Bose–Bose mixture on the zigzag chain at filling 1/4 + 1/4

Each site of the infinite zigzag chain (short bonds join i to i + 1, and long bonds i to i + 2) holds any number of bosons a and b, with n = n_a + n_b. A site has 2 short bonds and 2 long bonds.
H = −Σ_short K_ij − ¼ Σ_long K_ij + Σ u_i, with K_ij = a_i†a_j + ¼b_i†b_j + h.c. and u = 10n_a(n_a − 1) + 10n_b(n_b − 1) + 30n_a n_b.
Bound e, the lowest energy per site at mean density ⟨n_a⟩ = 1/4 and ⟨n_b⟩ = 1/4.

Bounds and percentage ranges are rounded outwards (lower ends down, upper ends up). Gaps and other percentages come from the printed numbers.

Anderson's bound writes H as a sum of overlapping cluster Hamiltonians h, each at least its lowest level. A chemical potential handles the density: replacing u by v = u + 1.33n_a − 0.55n_b shifts e by 0.195. Each h conserves N = Σ n, so small N can be diagonalized (levels at or near the minimum are rounded down, to certified floors). For the tail of large N, h is bounded by a sum of one-site floors, since K_ij ≤ κ_i + κ_j with κ = n_a + ¼n_b, and minimizing over the composition gives u ≥ 10n² − 10n. Of the coefficients of n_a and n_b, the lower is used for n.
A short bond has h = −K₁₂ + 0.4(v₁ + v₂). On |a, b⟩, |ab, 0⟩ (symmetrized) it is [0.312, −5/4; −5/4, 12.312]. For N = 0…2 the lowest levels, with their (N_a, N_b), are 0, −0.47 (0, 1), −0.4712 (0, 2). For whole n the floor is 4n² − 4.47n ≥ 8n − 8.94 on each end, so h ≥ 8N − 17.88, which is at least 6.12 from N = 3 on.
A long bond has 1/4 times the h of a short bond.
So e ≥ −0.195 − 0.4712 − 0.1178 ≥ −0.784.

For the star of bonds around a site, let h be 0.51u + 0.61n_a − 0.15n_b at the centre, plus the mean of 0.38u + 0.42n_a − 0.09n_b − K over its 2 short neighbours, plus the mean of 0.11u + 0.11n_a − 0.02n_b − 0.25K over its 2 long neighbours. For N = 0…5 the lowest levels, with their (N_a, N_b), are 0, −0.354 (1, 0), −0.3684 (2, 0), −0.364 (0, 3), −0.366 (0, 4), −0.286 (0, 5). For whole n the floor is 5.1n² − 5.74n ≥ n − 1.64 on the centre, 1.9n² − 2.19n ≥ n − 1.29 on each of 2 tips and 0.55n² − 0.62n ≥ n − 1.07 on each of 2 tips, so h ≥ N − 6.36, which is at least −0.36 from N = 6 on. The stars add up to H with u replaced by u + 1.14n_a − 0.26n_b, so e ≥ −0.22 − 0.3684 ≥ −0.589.

Trial states bound e from above. The best Gutzwiller product of one-site states that was found without phase separation has probabilities P(0), P(1), … ≈ 0.502, 0.497, 0.001, <0.001, … with |⟨a⟩| = 0.38 and |⟨b⟩| = 0.37. From its unrounded amplitudes, on-site energy 0.0312 and hopping −0.4531 give e ≤ −0.421. Products of clusters of 2 sites, holding 1/2 of the short bonds, give −0.449. Matrix-product states of bond dimension 2, 4, 8 and 12 give −0.493, −0.527, −0.535 and −0.536. Separating the species, each at density 1/2, in a matrix-product state, gives 1/2 × (−0.8263) + 1/2 × (−0.1919), or e ≤ −0.509.

In the table, a cluster's bonds first have equal weights within a class, each with its share of its ends. Then each u, n_a, n_b and bond gets its own weight. The chemical potential is optimized for every entry. Sectors up to the listed N are certified one by one, on symmetric states, which hold the lowest level by Perron–Frobenius. A star's rim is the bonds among its tips. Gaps from the reweighted bounds to −0.536 are relative to T = 0.564, the size of the hopping energy in the matrix-product state.
clusters | sites | N ≤ | states in the largest sector | e ≥ (equal) | e ≥ (reweighted) | gap | seconds
bonds | 2, 2 | 18 | 50 | −0.782 | −0.782 | 44% | 1
pairs of adjacent bonds of one class | 3, 3 | 5 | 32 | −0.651 | −0.639 | 18% | 0.2
triangles | 3 | 5 | 32 | −0.635 | −0.631 | 17% | 0.1
two triangles on one bond | 4 | 6 | 200 | −0.584 | −0.582 | 8.2% | 0.4
stars | 5 | 8 | 1476 | −0.589 | −0.588 | 9.2% | 1
stars with their rims | 5 | 8 | 2468 | −0.589 | −0.579 | 7.6% | 2
6 consecutive sites | 6 | 9 | 15876 | −0.569 | −0.562 | 4.6% | 21

Once averaged over the lattice's symmetries, a state has the same ⟨n⟩, ⟨u⟩ and ⟨K⟩ throughout each class, and reweighting exploits that. The optimum of the equally weighted 6 consecutive sites has these uncertified averages:
part | averages | its best share of the class's u or K
α: 2 sites of degree 2 | ⟨n⟩ = 0.49, ⟨u⟩ = 0.022 | 0.13
β: 2 sites of degree 3 | ⟨n⟩ = 0.50, ⟨u⟩ = 0.026 | 0.32
γ: 2 sites of degree 4 | ⟨n⟩ = 0.51, ⟨u⟩ = 0.029 | 0.55
2 short bonds α–β | ⟨K⟩ = 0.53 | 0.21
2 long bonds α–γ | ⟨K⟩ = 0.44 | 0.46
2 short bonds β–γ | ⟨K⟩ = 0.47 | 0.47
2 long bonds β–γ | ⟨K⟩ = 0.39 | 0.54
1 short bond γ–γ | ⟨K⟩ = 0.44 | 0.32
After reweighting, ⟨u⟩ = 0.028 on sites, ⟨K⟩ = 0.48 on short bonds and ⟨K⟩ = 0.42 on long bonds. Leaving the weights of n, of u or of the bonds unoptimized gives −0.565, −0.563 or −0.568. With all weights free, also making equivalent sites agree on every P(n) up to n = 4 adds nothing visible. At the reweighted optimum (−0.562) the 6-site cluster has N = 2, 3 and 4 with weights 0.38, 0.25 and 0.37, and P(n) ≈ 0.502, 0.497, 0.001, <0.001, … on a site of degree 4, against 0.502, 0.497, 0.001, <0.001, … in the matrix-product state. Thus −0.562 ≤ e ≤ −0.536, and the Gutzwiller bound is too high by 20% to 25% of T.

With the hopping scaled by s, using reweighted stars with their rims:
s | e ≥ | Gutzwiller e ≤
1/4 | −0.140 | −0.099
1/2 | −0.283 | −0.203
3/4 | −0.429 | −0.310
5/4 | −0.732 | −0.537
3/2 | −0.888 | −0.656
2 | −1.205 | −0.904
As e is concave in s, the true hopping energy at s = 1 is at least (−1.205 + 0.536)/1 = −0.669 and at most (−0.536 + 0.14)/0.75 = −0.528.